Building the Kantorovich potential of four electrons on 11 sites of a Lieb lattice

A finite lattice model has four electrons, at most one per site. The sites are A (2,0), B (2,1), C (1,2), D (2,2), E (2,3), F (1,4), G (2,4), H (3,4), J (0,5), K (2,5), L (2,6):

      A
      B
    C D
      E
    F G H
  J   K
      L

The softened Coulomb pair energy 120/√(r² + 1) is rounded to w = 85, 69, 54, 49, 40, 38, 36, 32, 29, 28, 26, 24, 22, 20 at squared distances r² = 1, 2, 4, 5, 8, 9, 10, 13, 16, 17, 20, 25, 29, 36. The mean occupations are ρ = A 0.35, B 0.6, C 0.35, D 0.45, E 0.4, F 0.25, G 0.4, H 0.55, J 0.15, K 0.3, L 0.2. A plan is a mixture of configurations (lists of occupied sites) with these means, and V is the least mean repulsion of any plan. No quantum state with these occupations has less.

The pair energies are
   B  C  D  E  F  G  H  J  K  L
A 85 49 54 38 28 29 28 22 24 20
B    69 85 54 36 38 36 26 29 24
C       85 69 54 49 40 36 36 28
D          85 49 54 49 32 38 29
E             69 85 69 40 54 38
F                85 54 69 69 49
G                   85 49 85 54
H                      36 69 49
J                         54 49
K                            85

Given any potential u on the sites, call a configuration's repulsion minus its sum of u its net energy. If c is the lowest of the 330 net energies, averaging gives V ≥ c + Σ u_i ρ_i. Start from the Hartree potential Σ_{j≠i} w_ij ρ_j, rounded: u = A 156, B 175, C 201, D 216, E 227, F 205, G 220, H 178, J 149, K 191, L 153. The lowest is ADFK, with c = 262 − 156 − 216 − 205 − 191 = −506, so V ≥ −506 + 765.35 = 259.35.

If every lowest configuration has at most k electrons in a set S, but ρ(S) > k, raising u on S by δ gains δ(ρ(S) − k), until a fuller configuration ties. Each step scans many sets for an S with a large gain. It lists the configurations that are lowest, then one that ties with them soonest and its present net energy.
1. S = BH has ρ = 1.15 but gets none from ADFK. ADFH has 1 there, at 262 − 156 − 216 − 205 − 178 = −493, so δ = 13. Now u = (156, 188, 201, 216, 227, 205, 220, 191, 149, 191, 153), c = −506, V ≥ 274.3.
2. S = BGHK has ρ = 1.85 but gets 1 from ADFH, ADFK. BCGK has 3 there, at 306 − 188 − 201 − 220 − 191 = −494, so δ = 12/2 = 6. Now u = (156, 194, 201, 216, 227, 205, 226, 197, 149, 197, 153), c = −512, V ≥ 279.4.
3. S = BDEGH has ρ = 2.4 but gets at most 2 from ADFH, ADFK, BCGK, BCGL, BEFK. BEGL has 3 there, at 293 − 194 − 227 − 226 − 153 = −507, so δ = 5. Now u = (156, 199, 201, 221, 232, 205, 231, 202, 149, 197, 153), c = −522, V ≥ 281.4.
4. S = CDEGH has ρ = 2.15 but gets at most 2 from ADFH, BCGK, BCGL, BEFK, BEGL. BCGH has 3 there, at 317 − 199 − 201 − 231 − 202 = −516, so δ = 6. Now u = (156, 199, 207, 227, 238, 205, 237, 208, 149, 197, 153), c = −534, V ≥ 282.3.
5. S = CDE has ρ = 1.2 but gets 1 from ADFH, BCGH, BCGK, BCGL, BEGL. BCEK has 2 there, at 311 − 199 − 207 − 238 − 197 = −530, so δ = 4. Now u = (156, 199, 211, 231, 242, 205, 237, 208, 149, 197, 153), c = −538, V ≥ 283.1.
6. S = BDHJKL has ρ = 2.25 but gets 2 from ADFH, BCEK, BCGH, BCGK, BCGL, BEGL. BEHJ has 3 there, at 261 − 199 − 242 − 208 − 149 = −537, so δ = 1. Now u = (156, 200, 211, 232, 242, 205, 237, 209, 150, 198, 154), c = −540, V ≥ 283.35.
7. S = CDEFGHJKL has ρ = 3.05 but gets 3 from ADFH, BCEK, BCGH, BCGK, BCGL, BEGL, BEHJ. CDGL has 4 there, at 299 − 211 − 232 − 237 − 154 = −535, so δ = 5. Now u = (156, 200, 216, 237, 247, 210, 242, 214, 155, 203, 159), c = −555, V ≥ 283.6.
8. S = BDHKL has ρ = 2.1 but gets 2 from ADFH, BCEK, BCGH, BCGK, BCGL, BEGL, BEHJ, CDGL. BCHK has 3 there, at 279 − 200 − 216 − 214 − 203 = −554, so δ = 1. Now u = (156, 201, 216, 238, 247, 210, 242, 215, 155, 204, 160), c = −557, V ≥ 283.7.
9. S = DEGHK has ρ = 2.1 but gets at most 2 from ADFH, BCEK, BCGH, BCGK, BCGL, BCHK, BDGL, BEGL, BEHJ, CDGL. ADGK has 3 there, at 284 − 156 − 238 − 242 − 204 = −556, so δ = 1. Now u = (156, 201, 216, 239, 248, 210, 243, 216, 155, 205, 160), c = −559, V ≥ 283.8.

The lowest configurations can now be mixed into ρ, and such a plan attains the bound:
probability | configuration | repulsion | sum of u
0.25 | ADFH | 54 + 28 + 28 + 49 + 49 + 54 = 262 | 821
0.15 | BCEK | 69 + 54 + 29 + 69 + 36 + 54 = 311 | 870
0.15 | BEHJ | 54 + 36 + 26 + 69 + 40 + 36 = 261 | 820
0.1 | ADGK | 54 + 29 + 24 + 54 + 38 + 85 = 284 | 843
0.1 | BCGH | 69 + 38 + 36 + 49 + 40 + 85 = 317 | 876
0.1 | BEGL | 54 + 38 + 24 + 85 + 38 + 54 = 293 | 852
0.05 | BCHK | 69 + 36 + 29 + 40 + 36 + 69 = 279 | 838
0.05 | BDGL | 85 + 38 + 24 + 54 + 29 + 54 = 284 | 843
0.05 | CDGL | 85 + 49 + 28 + 54 + 29 + 54 = 299 | 858
Hence V = 0.25·262 + 0.15·311 + 0.15·261 + 0.1·284 + 0.1·317 + 0.1·293 + 0.05·279 + 0.05·284 + 0.05·299 = 283.8, which is 99.26 below the mean field, Σ_{i<j} w_ij ρ_i ρ_j ≈ 383.06. Relative to that 99.26, the gap was 25% initially, 4.4% after step 2, 0.71% after step 5, 0.20% after step 7 and 0.10% after step 8.